A two-dimensional donor in a magnetic field B = 0.5

With a fixed charge and no spin, H = ½(p + A)² − 1/r, with A = (−0.25y, 0.25x), in effective atomic units. Enclose E, the lowest level with L_z = m = −2, in the 2D continuum.

Bounds, including intermediate ones, are rounded outwards (lower ones down, upper ones up), and each ε up to which W ≥ 0 is proved is rounded down. Gaps and percentages come from the printed numbers.

In this sector H = H₀ − 1/r with H₀ = ½p² + 0.03125r² − 0.5. Its transverse frequency is 0.25. Its spectrum in the sector starts at E₀ = 3·0.25 − 0.5 = 0.25.

Dropping the diamagnetic term leaves the Coulomb level n = 5/2, so E ≥ −2/25 − 0.5. By the diamagnetic inequality, E ≥ −2. The tangent 0.03125r² ≥ 0.3903 − 1.21875/r² turns |m| = 2 into 1.25 and n into 1.75, so E ≥ −0.2730. Giving 0.2p² to the attraction puts its level n = 5/2 at −0.08/0.4. Then H₀ − 0.2p² starts at 0.75·√0.6 − 0.5 ≥ 0.0809. Together, E ≥ −0.1191. From above, the trial function r² e^(−λr) with n = 5/2 has ⟨H⟩ = 0.5λ² − 0.4λ − 0.5 + (21/64)/λ², and λ = 1 gives E ≤ −0.0718.

To prove E ≥ ε, show that H − ε has no negative eigenvalue. For a share t of the kinetic energy, write H − ε = [t(p² + λ²)/2 − 1/r] + W. The bracket is diagonal in the Sturmians, which are Coulomb functions with the common exponent λ and ⟨1/r⟩ = 1. Its entries are tλn − 1, with n = radial nodes + |m| + ½, so only the first few are negative. If W ≥ 0, then W ≥ WP(PWP)⁻¹PW for any projector P (Aronszajn), and with P on a few Sturmians that leaves a finite matrix. For one function φ, with w = ⟨s, Wφ⟩ on each Sturmian s, the determinant changes sign, so that one negative eigenvalue is lifted, if ⟨φ, Wφ⟩ + Σw²/(tλn − 1) < 0. Sturmians left out of a table have w = 0.

Take t = 0.317, λ = 1.2 and ε = −0.1086. Then H₀ − 0.1585p² starts at 0.75·√0.683 − 0.5 ≥ 0.11982. That is at least ε + tλ²/2 = 0.11964, so W ≥ 0. For the single Sturmian φ with n = 5/2,
  Wφ = [2.049/r − 1.1114 + 0.03125r²]φ.
The table has each operator's element between s and φ at λ = 1. By scaling, w is their sum with the weights −1.1114/1.2 ≈ −0.92617 and 0.03125/1.2³ ≈ 0.018084, plus 2.049 for s = φ.
s (n) | overlap | r² | w | tλn − 1 | w²/(tλn − 1)
5/2 | 5/2 | 105/4 | 0.2083 | −0.049 | −0.8855
7/2 | −√5/2 | −63√5/4 | 0.3986 | 0.3314 | 0.4794
9/2 | 0 | 21√15/4 | 0.3677 | 0.7118 | 0.1899
11/2 | 0 | −3√35/4 | −0.08024 | 1.0922 | 0.005895
The last column and ⟨φ, Wφ⟩ = 0.2083 add up to −0.0020 < 0. That lifts the bracket's only negative entry, so E ≥ −0.1086.

Now P takes all Sturmians with n ≤ N. The upper bound is Rayleigh–Ritz's in the same shells, with its own λ, and both are checked in interval arithmetic.
N | functions | λ | t | lower | upper | gap/binding | seconds, given λ
5/2 | 1 | 1.2 | 0.317 | −0.1085 | −0.071 | 0.10 | 0.02
7/2 | 2 | 1.5 | 0.2349 | −0.10824 | −0.1001 | 0.023 | 0.03
9/2 | 3 | 1.3 | 0.2857 | −0.10767 | −0.1056 | 0.0058 | 0.04
13/2 | 5 | 1.3 | 0.2857 | −0.107577 | −0.10745 | 3.6e-4 | 0.01
17/2 | 7 | 1.3 | 0.2857 | −0.1075680 | −0.107549 | 5.3e-5 | 0.03
23/2 | 10 | 2 | 0.1495 | −0.10756236 | −0.107561701 | 1.8e-6 | 0.03
31/2 | 14 | 2 | 0.14 | −0.10756179157 | −0.10756179060 | 2.7e-9 | 0.02
The binding energy obeys 0.35756179060 ≤ E₀ − E ≤ 0.35756179157, and relative gaps use its lower end. The earlier lower bounds fall short of the best upper one by 132% (free atom), 529% (diamagnetic inequality), 46% (tangent), 3.2% (shared kinetic energy) and 0.29% (one-function projection).

At N = 17/2 and λ = 1.3, a small t leaves more Sturmians with tλn < 1, and a large t makes W ≥ 0 fail sooner:
t | 1/(tλ) | W ≥ 0 is proved up to ε = | lower
0.03 | 25.6 | 0.2133 | none found
0.07 | 11.0 | 0.1641 | none found
0.2 | 3.85 | 0.0018 | −0.10771
0.2857 | 2.69 | −0.10755 | −0.1075680
0.57 | 1.35 | −0.4899 | −0.490

The best Ritz function's moments (uncertified), with the first trial's in brackets, are ⟨1/r⟩ ≈ 0.386 (0.400) and ⟨r²⟩ ≈ 9.37 (10.5).

Other levels, bounded the same way:
sector | level | lower | upper | level − E ≥ | ≤
m = 0 | 1 | −1.98843 | −1.98842 | −1.88087 | −1.88085
m = −1 | 1 | −0.27726 | −0.27722 | −0.16970 | −0.16965
m = −3 | 1 | −0.03889 | −0.03887 | 0.06867 | 0.06870

The sector's lowest level of H + gr² is concave in g, and its slope is the mean ⟨r²⟩. So the chords between lower bounds at ±g and E ≤ −0.10756179060 enclose that mean.
g | lower at g | lower at −g | mean ≥ | ≤
0.009 | −0.02789811913 | −0.19794042545 | 8.8 | 10.1
0.0009 | −0.09918321716 | −0.11604508361 | 9.30 | 9.43
0.00009 | −0.10671929056 | −0.10840533953 | 9.361 | 9.373
The magnetic moment is −dE/dB = 1 − 0.125⟨r²⟩, so it lies between −0.1717 and −0.1701.